Making a bootstrap see the offset charge of a circuit of four Josephson junctions on three islands

Superconducting islands 1, 2 and 3 and the ground, 0, are joined by the junctions 1–3, 2–0, 2–3 (two pairs at a time) and 3–0 (area 0.75). A junction of the default area, 1, has capacitance C and Josephson energy 0.5, in units of e²/2C. A further capacitance C joins each of 1–2 and 2–3. H = 4(n − g)ᵀc⁻¹(n − g) + V, where c is the capacitance matrix in units of C, nⱼ = −i ∂/∂φⱼ counts Cooper pairs, with no cut-off, the offset charges are g = (0.3, 0, 0.5), and
  V = −0.5 cos φ₂ − 0.375 cos φ₃ − 0.5 cos(φ₁ − φ₃) − 0.5 cos(2φ₂ − 2φ₃).
Bound the ground energy E₀.

Bounds, including those on the charging energy, ε and the shift, are rounded outwards (lower ones down, upper ones up). Gaps and percentages come from the printed numbers.

Here c = [2, −1, −1; −1, 4, −2; −1, −2, 3.75], so the charging energy at g = 0 is (176n₁² + 184n₁n₂ + 192n₁n₃ + 104n₂² + 160n₂n₃ + 112n₃²)/41. With the offsets it is (4400n₁² + 4600n₁n₂ + 4800n₁n₃ + 2600n₂² + 4000n₂n₃ + 2800n₃² − 5040n₁ − 3380n₂ − 4240n₃ + 1816)/1025. With uⱼ = exp(iφⱼ), n − g has the same commutators as n, so squares alone can't prove more than the ground energy at g = 0. But charges are integers, which makes each of these products P nonnegative:
  n₁(n₁ − 1), n₂(n₂ − 1), n₃(n₃ − 1), (n₁ + n₂)(n₁ + n₂ − 1), (n₁ + n₃)(n₁ + n₃ − 1), (n₂ + n₃)(n₂ + n₃ − 1), (n₁ − n₃)(n₁ − n₃ + 1), (n₁ − n₂)(n₁ − n₂ − 1), (n₂ − n₃)(n₂ − n₃ + 1), (n₁ + n₂ + n₃)(n₁ + n₂ + n₃ − 1)

Subtracting
  0.9n₁(n₁ − 1) + 0.3n₃(n₃ − 1) + 0.1(n₁ + n₃)(n₁ + n₃ − 1) + 0.4(n₁ + n₂ + n₃)(n₁ + n₂ + n₃ − 1)
leaves the charging energy (2965n₁² + 3780n₁n₂ + 3775n₁n₃ + 2190n₂² + 3180n₂n₃ + 1980n₃² − 3605n₁ − 2970n₂ − 3420n₃ + 1816)/1025, which is at least 0.3021 for all real n. Its offset can only raise the energy, so E₀ ≥ 0.3021 + min ε, where ε is the local energy of any exp F under (593n₁² + 756n₁n₂ + 755n₁n₃ + 438n₂² + 636n₂n₃ + 396n₃²)/205 + V. Take
  F = 0.17 cos φ₂ + 0.18 cos φ₃ + 0.31 cos(φ₁ − φ₃) + 0.12 cos(2φ₂ − 2φ₃)
  ∂₁F = −0.31 sin(φ₁ − φ₃)
  ∂₂F = −0.17 sin φ₂ − 0.24 sin(2φ₂ − 2φ₃)
  ∂₃F = −0.18 sin φ₃ + 0.31 sin(φ₁ − φ₃) + 0.24 sin(2φ₂ − 2φ₃)
  ε = (−296904 − 10323 cos φ₁ − 280400 cos φ₂ − 55950 cos φ₃ − 299600 cos(φ₁ − φ₃) + 63291 cos 2φ₂ + 97308 cos(φ₂ + φ₃) − 97308 cos(φ₂ − φ₃) + 64152 cos 2φ₃ + 31620 cos(φ₁ + φ₂ − φ₃) + 10323 cos(φ₁ − 2φ₃) − 31620 cos(φ₁ − φ₂ − φ₃) − 33696 cos(2φ₂ − φ₃) − 48960 cos(φ₂ − 2φ₃) + 112437 cos(2φ₁ − 2φ₃) − 58404 cos(φ₁ − 2φ₂ + φ₃) − 74600 cos(2φ₂ − 2φ₃) + 48960 cos(3φ₂ − 2φ₃) + 33696 cos(2φ₂ − 3φ₃) + 58404 cos(φ₁ + 2φ₂ − 3φ₃) + 57024 cos(4φ₂ − 4φ₃))/2050000
A sum of squares proves ε ≥ −0.52, so E₀ ≥ −0.2179. On the charge states (0, −1, 1), (0, 0, 0), (0, 0, 1), (0, 1, 0), (0, 1, 1), (1, 0, 0),
  H = [2356/1025, 0, −0.25, 0, 0, 0; 0, 1816/1025, −0.1875, −0.25, 0, 0; −0.25, −0.1875, 376/1025, 0, −0.25, −0.25; 0, −0.25, 0, 1036/1025, −0.1875, 0; 0, 0, −0.25, −0.1875, 3596/1025, 0; 0, 0, −0.25, 0, 0, 1176/1025],
and the vector (0.12, 0.13, 1, 0.06, 0.08, 0.27) gives E₀ ≤ 0.225.

Level L imposes ⟨O†O⟩ ≥ 0 on products of up to L of V's exponentials, or up to L − 1 and one charge, and ⟨O†PO⟩ ≥ 0 on products of up to L − 1. The duals are checked exactly. The gap is the distance to the best upper bound, relative to the shift E₀(g) − E₀(0) ≈ 0.317.

L | free moments | lower bound without P | with P | gap | seconds
1 | 41 | −0.36 | −0.17 | 1.1 | 0.07
2 | 437 | −0.1532 | 0.1573 | 0.026 | 21

A trial state with all |nⱼ| ≤ 9 gives E₀ ≤ 0.1657. At g = 0, the last bound without P and a similar trial state put E₀(0) in [−0.1532, −0.1511], so the shift lies in [0.3084, 0.3189]. At level 2 the heaviest term with P is about 1.1 O†PO, with P = n₁(n₁ − 1) and O ≈ 1 − 0.1u₁⁻¹u₃ + 0.1u₂⁻²u₃², rounded to tenths and without any smaller terms.

kept at level 2 (selected cases) | lower bound | part of the full gain
no P | −0.1532 | 0%
only ⟨P⟩ ≥ 0 | 0.0741 | 73.2%
only single islands' P | 0.1035 | 82.7%
only P = n₁(n₁ − 1) | 0.0075 | 51.8%
only P = n₂(n₂ − 1) | −0.1532 | 0%
only P = n₃(n₃ − 1) | 0.0086 | 52.1%
only P = (n₁ + n₂)(n₁ + n₂ − 1) | −0.0765 | 24.7%
only P = (n₁ + n₃)(n₁ + n₃ − 1) | −0.1133 | 12.9%
only P = (n₂ + n₃)(n₂ + n₃ − 1) | 0.0050 | 51.0%
only P = (n₁ + n₂ + n₃)(n₁ + n₂ + n₃ − 1) | −0.0731 | 25.8%
everything | 0.1573 | 100%

The last optimum without P has ⟨n⟩ = g, and its least ⟨P⟩ is ⟨n₃(n₃ − 1)⟩ = −0.20, which no integer charge allows.

As the first offset varies:

g₁ | E₀, from level 2 and a trial state
0 | [0.288, 0.310]
0.1 | [0.243, 0.256]
0.2 | [0.1769, 0.1864]
0.4 | [0.1864, 0.1934]